A one-dimensional cluster A₂B₂ with contact forces

The real line holds two bosons A of mass 1 and two bosons B of mass 3. H = Σpᵢ²/2mᵢ + Σgᵢⱼδ(xᵢ − xⱼ) over six pairs (ħ = 1), where g(AA) = −2, g(AB) = −3 and g(BB) = −1. Is A₂B₂ stable, and where is the bottom E of its spectrum?

Decimal bounds, including those on the margin of stability, are rounded outwards (lower ones down, upper ones up). Percentages come from the printed bounds.

A pair of reduced mass μ has the cusp exp(−κ|x|), with κ = −μg: κ(AA) = 2 × 1/2 = 1, κ(AB) = 3 × 3/4 = 9/4 and κ(BB) = 1 × 3/2 = 3/2. So A₂ is bound at −½ × 1 × 2 = −1, AB is bound at −½ × 9/4 × 3 = −27/8 and B₂ is bound at −½ × 3/2 × 1 = −3/4.

Hall–Post: the internal kinetic energy is the sum of the pairs' relative ones with weights (mᵢ + mⱼ)/8, and each weight divides that pair's energy. That gives E ≥ −1/(1/4) − 4 × (27/8)/(1/2) − (3/4)/(3/4) = −32.

Barta: E is at least the least Hψ/ψ of any positive ψ. The product ψ of the six cusps cancels every δ, and decays in each gap at the rate a = Σκ of the pairs spanning it. With vᵢ = −∂ᵢ ln ψ/mᵢ, the four orderings up to reflection have
ordering | a | v | Hψ/ψ = −Σ½mv² | probability
AABB | 11/2, 9, 6 | −11/2, −7/2, 1, 2 | −121/8 − 49/8 − 3/2 − 6 = −115/4 | 616/2203
ABAB | 11/2, 7, 6 | −11/2, −1/2, 1, 2 | −121/8 − 3/8 − 1/2 − 6 = −22 | 792/2203
ABBA | 11/2, 7, 11/2 | −11/2, −1/2, 1/2, 11/2 | −121/8 − 3/8 − 3/8 − 121/8 = −31 | 432/2203
BAAB | 6, 7, 6 | −2, −1, 1, 2 | −6 − 1/2 − 1/2 − 6 = −13 | 363/2203
The least value, in ABBA, proves E ≥ −31. The probabilities go as 1/Πa, halved for ABBA and BAAB with no separate mirror image, and averaging gives E ≤ −53245/2203 ≤ −24.1693.

The v need not be a gradient. Squaring ∂ᵢ + mᵢvᵢ proves E ≥ −max Σ½mv² whenever the separation speeds of two neighbours, before and after their exchange, add up to at least −2g: 4 for AA, 6 for AB and 2 for BB. The optimum rounds to this, with v reversed and negated in mirror images.
ordering | v | Σ½mv²
AABB | −5.17, −3.17, 0.89, 1.89 | 24.9352
ABAB | −5.22, −1.04, 0.9, 2.48 | 24.8772
ABBA | −4.92, −0.5, 0.5, 4.92 | 24.9564
BAAB | −2.82, −1, 1, 2.82 | 24.8572
In AABB, for instance, AA has 2 × 2 = 4, AB has 4.06 + 1.94 = 6 with ABAB and BB has 2 × 1 = 2. Hence E ≥ −24.9564.

For an upper bound, let the rate in a gap depend freely on the two groups that it separates: a = 5.2 for A–AB₂, 6.8 for B–A₂B, 8.6 for A₂–B₂ and 7.6 for AB–AB.
ordering | probability | v | Σ½mv² | contacts Σga
AABB | 0.3027 | −5.2, −3.4, 0.6, 34/15 | 27.55 | −10.4 − 25.8 − 6.8 = −43
ABAB | 0.3425 | −5.2, −0.8, 0.8, 34/15 | 22.51 | −15.6 − 22.8 − 20.4 = −58.8
ABBA | 0.2239 | −5.2, −0.8, 0.8, 5.2 | 28.96 | −15.6 − 7.6 − 15.6 = −38.8
BAAB | 0.1309 | −34/15, −0.8, 0.8, 34/15 | 16.05 | −20.4 − 15.2 − 20.4 = −56
The unrounded entries give E ≤ −24.5408, and sums of 3, 8 and 24 such functions, with identical particles told apart and then symmetrized, give −24.6238, −24.6649 and −24.6725 (1.3 s).

Against E ≤ −24.6725, relative gaps are 30% for Hall–Post, 26% for Barta and 0.98% for the unrounded v, whose bound is −24.9137 (10 ms). Uncertified, the optimum's multipliers (and the trial state) give probability 0.326 (0.341) to ABAB, 0.327 (0.312) to AABB and 0.247 (0.229) to ABBA, the trial state's three likeliest orderings, while ⟨δ⟩ is 2.64 (2.60) for AA, 3.43 (3.38) for AB and 3.44 (3.63) for BB.

The same bound on the fragments gives thresholds of at least −10.0834 for A + AB₂, at least −9.9058 for B + A₂B, −27/4 for AB + AB and −7/4 for A₂ + B₂. So A₂B₂ is stable, by at least 14.5891, or about 59% of |E|.